Two-sided bounds on the ionization energies of AlI

AlI has a bond of 2.58 Å, with z pointing from Al to I. Ĥ is the Coulomb Hamiltonian of 10 electrons (28 more are frozen) in 8 orbitals: 7σ² 8σ² 4π⁴ 9σ² of Hartree–Fock (RHF) in def2-TZVP (whose core potential replaces a further 28 electrons, not counted in the labels), and the span of their 3 most occupied MP2 natural virtuals. Its rounded integrals define a finite-basis problem, not the continuum one. Energies are in eV, with totals counted from E(RHF) = −538.638 Eh. The Fock levels are 7σ −23.72, 8σ −13.01, 4π −10.04, 9σ −8.69, 5π 4.92 and 10σ 7.70. Percentages are uncertified weights of vectors in excitations i → a of the RHF determinant (only the largest are listed).

ψ is the lowest of 328 ¹A₁ states (in C₂v). Bound the vertical ionization energies I₁ ≤ I₂ ≤ …, counted within each symmetry, to ²A₁ and ²B₂ states of AlI⁺ in the same orbitals, with trial spaces of up to n + 1 holes and n particles (1h, 2h1p, …) and sharp floors under higher levels. Bounds are rounded outwards. Widths are taken from the printed bounds; other table entries, intermediate steps and diagnostics use unrounded values.

As exceptions, the intervals for I + ε and comparisons between bounds come from the printed numbers. In the tables, the Ritz value θ₁ is an upper bound, and so is rounded up.

A converged Temple bound fixes ψ's energy at −0.9881. Counted from there, Ritz values θ_j are upper bounds on I_j. Let W be the Gram matrix of their residuals, with W₁₁ = σ₁². Let β_m be level m + 1, rounded down after an untimed diagonalization and proved by a Cholesky factorization, so that I_(m+1) ≥ β_m. If θ_m < β_m, the eigenvalues of the m×m matrix θ_j δ_jk − W_jk/√((β_m − θ_j)(β_m − θ_k)) are lower bounds on I₁ to I_m (Lehmann; Temple for m = 1).

²A₁ has 616 states, beginning with 95% 9σ hole, 86% 8σ hole, 89% 4π 9σ → 5π and 87% 4π 9σ → 5π, and β₁ = 12.43, β₂ = 15.57 and β₃ = 15.78. The bare 9σ hole has θ = 8.685 + 0.988, and 29% of its variance is from 2h1p terms; its largest part is 22% 8σ 4π 9σ → 5π 10σ. At 2h1p, θ₁ = 9.192, θ₂ = 13.043, W₁₁ = 23.43, W₂₂ = 16.97 and |W₁₂| = 5.057. Temple gives I₁ ≥ 9.192 − 23.43/(12.43 − 9.192) ≈ 1.95. For m = 2 the diagonal is 9.192 − 23.43/6.378 = 5.52 and 13.043 − 16.97/2.527 = 6.33, and the coupling 5.057/√(6.378×2.527) = 1.26, so I₁ ≥ 4.59 and I₂ ≥ 7.24.
space | size | ms | θ₁ | σ₁ | I₁ ≥ (m = 1) | I₁ ≥ (m = 2) | I₁ ≥ (m = 3) | I₂ without β₁
1h | 3 | 0.9 | 9.68 | 5.80 | −2.53 | −6.15 | – | [3.98, 14.00]
2h1p | 26 | 0.7 | 9.20 | 4.84 | 1.95 | 4.59 | – | [7.24, 13.05]
3h2p | 129 | 1 | 8.43 | 1.49 | 7.86 | 8.11 | – | [11.50, 12.52]
4h3p | 334 | 5 | 8.40 | 1.05 | 8.12 | 8.24 | 8.24 | [12.22, 12.45]
5h4p | 528 | 14 | 8.3786 | 0.168 | 8.3716 | 8.3746 | 8.3747 | [12.422, 12.433]
6h5p | 602 | 19 | 8.3784 | 0.0838 | 8.3765 | 8.3773 | 8.3773 | [12.4302, 12.4319]
At 5h4p, m = 3 is 1.8 times as tight as Temple.

²B₂ has 588 states, beginning with 94% 4π hole, 86% 9σ² → 5π, 90% 4π 9σ → 10σ and 53% 4π 9σ → 10σ, and β₁ = 15.86, β₂ = 17.95 and β₃ = 18.77. The bare 4π hole has θ = 10.039 + 0.988, and 26% of its variance is from 2h1p terms; its largest part is 18% 8σ 4π² → 5π 10σ. At 2h1p, Temple gives I₁ ≥ 10.515 − 4.413²/(15.86 − 10.515) ≈ 6.87.
space | size | ms | θ₁ | σ₁ | I₁ ≥ (m = 1) | I₁ ≥ (m = 2) | I₁ ≥ (m = 3)
1h | 1 | 0.6 | 11.03 | 5.56 | 4.63 | – | –
2h1p | 20 | 0.8 | 10.52 | 4.41 | 6.87 | 0.14 | −187
3h2p | 117 | 1 | 9.89 | 1.63 | 9.43 | 9.51 | −4.72
4h3p | 320 | 5 | 9.831 | 0.670 | 9.756 | 9.775 | 9.780
5h4p | 506 | 13 | 9.8220 | 0.176 | 9.8168 | 9.8181 | 9.8184
6h5p | 578 | 17 | 9.8216 | 0.0371 | 9.8212 | 9.8213 | 9.8213
At 4h3p, m = 3 is 1.5 times as tight as Temple. At 2h1p, m = 3 is 54 times looser than Temple.

The best bounds, including those from β, compare with Koopmans' theorem (ε is the Fock level, as rounded) as follows, for the distinct tabulated levels enclosed to within 2 eV:
state | largest part | I | width/I | Koopmans' −ε | I + ε
1 ²A₁ | 95% 9σ hole | [8.3773, 8.3784] | 0.013% | 8.69 | [−0.3127, −0.3116]
1 ²B₂ | 94% 4π hole | [9.8213, 9.8216] | 0.0031% | 10.04 | [−0.2187, −0.2184]
2 ²A₁ | 86% 8σ hole | [12.4302, 12.4319] | 0.014% | 13.01 | [−0.5798, −0.5781]